Casimir bounds for Cu₅ as a ring of 5 with second-neighbour bonds

All 5 sites are Cu²⁺ (s = 1/2). H = Σ J Sᵢ·Sⱼ over 10 bonds (model values, cm⁻¹):
J = 100 on 1–2, 1–5, 2–3, 3–4, 4–5
J = 20 on 1–3, 1–4, 2–4, 2–5, 3–5
Bound E₀, the lowest of its 32 energies, by splitting H into solvable pieces.

Bounds are rounded outwards (lower ones down, upper ones up). Gaps, the slack and its shares come from the printed numbers.

If H is a sum of pieces, E₀ is at least the sum of their lowest eigenvalues. S(A) sums the spins on the sites A, so S(A)² = Σ s(s+1) + 2Σ Sᵢ·Sⱼ. Two such spins of sizes a and b, coupled to c (written a ⊗ b → c), have S(A)·S(B) = [c(c+1) − a(a+1) − b(b+1)]/2. Images are under the 10 symmetries generated by (2 5)(3 4) and (1 2 3 4 5).

Minimizing each bond, E₀ ≥ −5×100×(1/2)×(1/2 + 1) − 5×20×(1/2)×(1/2 + 1) = −450. That would need S₁·S(2,3,4,5) = −4×0.75 = −3, below its minimum −1.5.

A star is a site with some of its neighbours. A linear program shares the couplings among stars:
  10 S₁·S(2,3,4,5) ≥ −10×(1/2)×(2 + 1) = −15; likewise S₂·S(1,3,4,5), S₃·S(1,2,4,5), S₄·S(1,2,3,5) and S₅·S(1,2,3,4)
  40 S₁·S(2,5) ≥ −40×(1/2)×(1 + 1) = −40; likewise S₂·S(1,3), S₃·S(2,4), S₄·S(3,5) and S₅·S(1,4)
Pairs in several pieces get their full J: 2×40 + 2×10 = 100 on 1–2; 2×10 = 20 on 1–3 (and pairs equivalent by symmetry). So E₀ ≥ −5×15 − 5×40 = −275. No weights do better: ⟨Sᵢ·Sⱼ⟩ = −0.5 on 1–2, 1–5, 2–3, 3–4, 4–5; −0.25 on 1–3, 1–4, 2–4, 2–5, 3–5 obeys all such inequalities at this energy. But it makes S(1…5)² = 3.75 + 2×(−5×0.5 − 5×0.25) = −3.75, below its minimum 0.75.

Adding cliques:
  30 S₁·S(2,5) ≥ −30×(1/2)×(1 + 1) = −30; likewise S₂·S(1,3), S₃·S(2,4), S₄·S(3,5) and S₅·S(1,4)
  10 S(1,2,3)² ≥ 10×(1/2)×(3/2) = 7.5; likewise S(1,2,5)², S(1,4,5)², S(2,3,4)² and S(3,4,5)²
Pairs in several pieces get their full J: 2×30 + 2×20 = 100 on 1–2 (and pairs equivalent by symmetry). Subtract the squares' s(s+1) terms, 150×0.75 = 112.5. So E₀ ≥ −5×30 + 5×7.5 − 112.5 = −225. Bicliques such as S(1,2)·S(3,4,5) gain nothing.

S(A)², S(B)² and S(A)·S(B) commute, so mixed pieces are solvable too, bonded or not:
  42 S(1…5)² ≥ 42×(1/2)×(3/2) = 31.5
  −32 S₁·S(3,4) + 8 S(3,4)² is least at 1/2 ⊗ 1 → 3/2: −32×0.5 + 8×2 = 0 [5 images]
Pairs in several pieces get their full J: 84 + 16 = 100 on 1–2; 84 − 2×32 = 20 on 1–3 (and pairs equivalent by symmetry). Subtract the squares' s(s+1) terms, 290×0.75 = 217.5. So E₀ ≥ 31.5 − 217.5 = −186.

Any state's mean energy bounds E₀ from above. A collinear state with 2, 4 down frustrates 1–3, 1–5, 2–4, 3–5 and gives −4×25 − 2×5 + 3×5 + 25 = −70. In a coupled state Sᵢ acts as gᵢS(A) (projection theorem), with g = 1 at first. Joining A to B adds the energy K times the product S(A)·S(B), where K = Σ J gᵢgⱼ over the bonds between them:
  Align S(2,4) to 1: g = 1/2, inner bonds 20×0.25 = 5.
  S₁ with S₅, 1/2 ⊗ 1/2 → 0: product (0 − 0.75 − 0.75)/2 = −0.75, K = 100, energy −75.
  S(2,4) with S₃, 1 ⊗ 1/2 → 1/2: product (0.75 − 2 − 0.75)/2 = −1, K = 2×100×(1/2) = 100, energy −100.
So E₀ ≤ 5 − 75 − 100 = −170, with S = 1/2 carried by S(2,3,4).

method | certified E₀ | relative gap to −179.44
10 bonds | ≥ −450.00 | 151%
+ 55 stars | ≥ −275.00 | 53%
+ 16 cliques | ≥ −225.00 | 25%
+ 25 bicliques | ≥ −225.00 | 25%
6 pieces as above | ≥ −186.00 | 3.7%
SDP, ⟨O†O⟩ ≥ 0 for O linear in the spins (2 moments, <0.1 s) | ≥ −280.21 | 56%
SDP, O quadratic (5 moments, <0.1 s) | ≥ −187.81 | 4.7%
collinear | ≤ −70.00 | 61%
coupled | ≤ −170.00 | 5.3%
diagonalization (blocks ≤ 5, <0.1 s) | −179.45 to −179.44 | 0

Uncertified ⟨Sᵢ·Sⱼ⟩, averaged over images, in one of the degenerate ground states (coupled state in brackets): −0.374 (−0.350) on 1–2, 0.074 (0.050) on 1–3. The last split's slack, −179.44 + 186 = 6.56, divides among its pieces by how far their means in that state (from unrounded correlations) exceed their minima:
piece | mean | minimum | share with images
−32 S₁·S(3,4) + 8 S(3,4)² | 1.31 | 0 | 100%
42 S(1…5)² | 31.5 | 31.5 | 0%

Diagonalization finds S = 1/2 for the ground state. It puts other total spins, led by 3/2, above −44.73, so at least 134.71 cm⁻¹ higher.